Exact dimer ground states of a spin-(2, 2, ½, ½) chain with two dimers per cell

Each cell n ∈ ℤ has spins aₙ, bₙ, cₙ and dₙ of lengths 2, 2, ½ and ½ (ħ = 1), in that order. With Tₙ = aₙ + bₙ and Uₙ = cₙ + dₙ,

H = D + λV, D = Σₙ [0.5 Tₙ² + 0.5 Uₙ²], V = Σₙ [cₙ·Tₙ₊₁ + bₙ·Uₙ].

Singlets on these dimers have energy 0. Bracket the range −λ₋ ≤ λ ≤ λ₊ in which no state is lower.

Bounds are rounded outwards (lower ones down, upper ones up), but values after ≈ are rounded to the nearest. Percentages come from the printed bounds.

If C is a spin, or a sum of spins, outside a dimer of total spin T, and has length at most ℓ, then −r T²/2 ≤ C·T ≤ ℓ T²/2, with r = 1 for ℓ = ½ and ℓ + 1 otherwise, the triplet being the worst case. H ≥ 0 as long as each dimer's term in D pays for its terms in λV.

For λ > 0, the terms of V, grouped by dimer, obey cₙ₋₁·Tₙ ≥ −Tₙ²/2 and bₙ·Uₙ ≥ −3 Uₙ²/2, so λ₊ ≥ 1/3.

Any state with ⟨λV⟩ < 0 wins once |λ| > ⟨D⟩/|⟨V⟩|. Trial states that gained little or nothing are left out. As a product state that repeats every two cells, couple a₁ + d₁ (spin 5/2) with b₁ to total spin ½, pointing up, so that ⟨a₁·b₁⟩ = −28/5, ⟨b₁·d₁⟩ = −7/5, ⟨aᶻ₁⟩ = 14/15, ⟨dᶻ₁⟩ = 7/30 and ⟨bᶻ₁⟩ = −2/3; likewise a₂ + d₂ with b₂, pointing down; point c₁ up and c₂ down. Per cell this has ⟨D⟩ = 19/15 and ⟨V⟩ = −28/15, so λ₊ ≤ 19/28 ≈ 0.6786. The best state of a finite run, with singlets elsewhere, gives λ₊ ≤ 0.6093 on a₁…d₁ (total spin 1), 0.5918 on c₁…d₂ (1) and 0.5683 on a₁…d₂ (1). Matrix-product states of bond dimension χ give λ₊ ≤ 1.4731/2.6414 ≤ 0.5577 (χ = 8), 1.2869/2.3445 ≤ 0.549 (χ = 16) and 1.2855/2.3441 ≤ 0.5484 (χ = 32). Sharing each term among its copies in a cluster, equally or optimally, gives these lower bounds on λ₊:

best cluster tried of each length | equal shares | optimized | short of 0.5484 by | time
b₁…b₂ | 0.333 | 0.333 | 39% | 0.04 s
c₁…d₂ | 0.381 | 0.5369 | 2.1% | 0.05 s
b₁…d₂ | 0.333 | 0.537 | 2.1% | 0.2 s
a₁…d₂ | 0.512 | 0.5423 | 1.1% | 3 s

So 0.5423 ≤ λ₊ ≤ 0.5484. The lower bound comes from the row a₁…d₂, and the upper from the state with χ = 32, by separate certificates that are not printed.

For λ < 0, the terms of −V, grouped by dimer, obey −cₙ₋₁·Tₙ ≥ −(1/2) Tₙ²/2 and −bₙ·Uₙ ≥ −2 Uₙ²/2, so λ₋ ≥ 1/2.

As a product state that repeats every cell, couple b₁ + d₁ (spin 5/2) with a₁ to total spin ½, pointing up, so that ⟨a₁·b₁⟩ = −28/5, ⟨a₁·d₁⟩ = −7/5, ⟨bᶻ₁⟩ = 14/15, ⟨dᶻ₁⟩ = 7/30 and ⟨aᶻ₁⟩ = −2/3; point c₁ up. Per cell this has ⟨D⟩ = 19/15 and ⟨V⟩ = 8/5, so λ₋ ≤ 19/24 ≈ 0.7917. Finite runs give λ₋ ≤ 0.7387 on a₁…d₁ (total spin 1), 0.7211 on c₁…d₂ (1) and 0.7042 on a₁…d₂ (1). Matrix-product states give λ₋ ≤ 1.3791/1.9800 ≤ 0.6966 (χ = 8). Clusters give these lower bounds on λ₋:

best cluster tried of each length | equal shares | optimized | short of 0.6966 by | time
b₁…b₂ | 0.4999 | 0.4999 | 28% | 0.04 s
c₁…d₂ | 0.4449 | 0.6886 | 1.1% | 0.05 s
b₁…d₂ | 0.4999 | 0.6886 | 1.1% | 0.1 s
a₁…d₂ | 0.658 | 0.6905 | 0.88% | 2 s

So 0.6905 ≤ λ₋ ≤ 0.6966. The lower bound comes from the row a₁…d₂, and the upper from the state with χ = 8, by separate certificates that are not printed.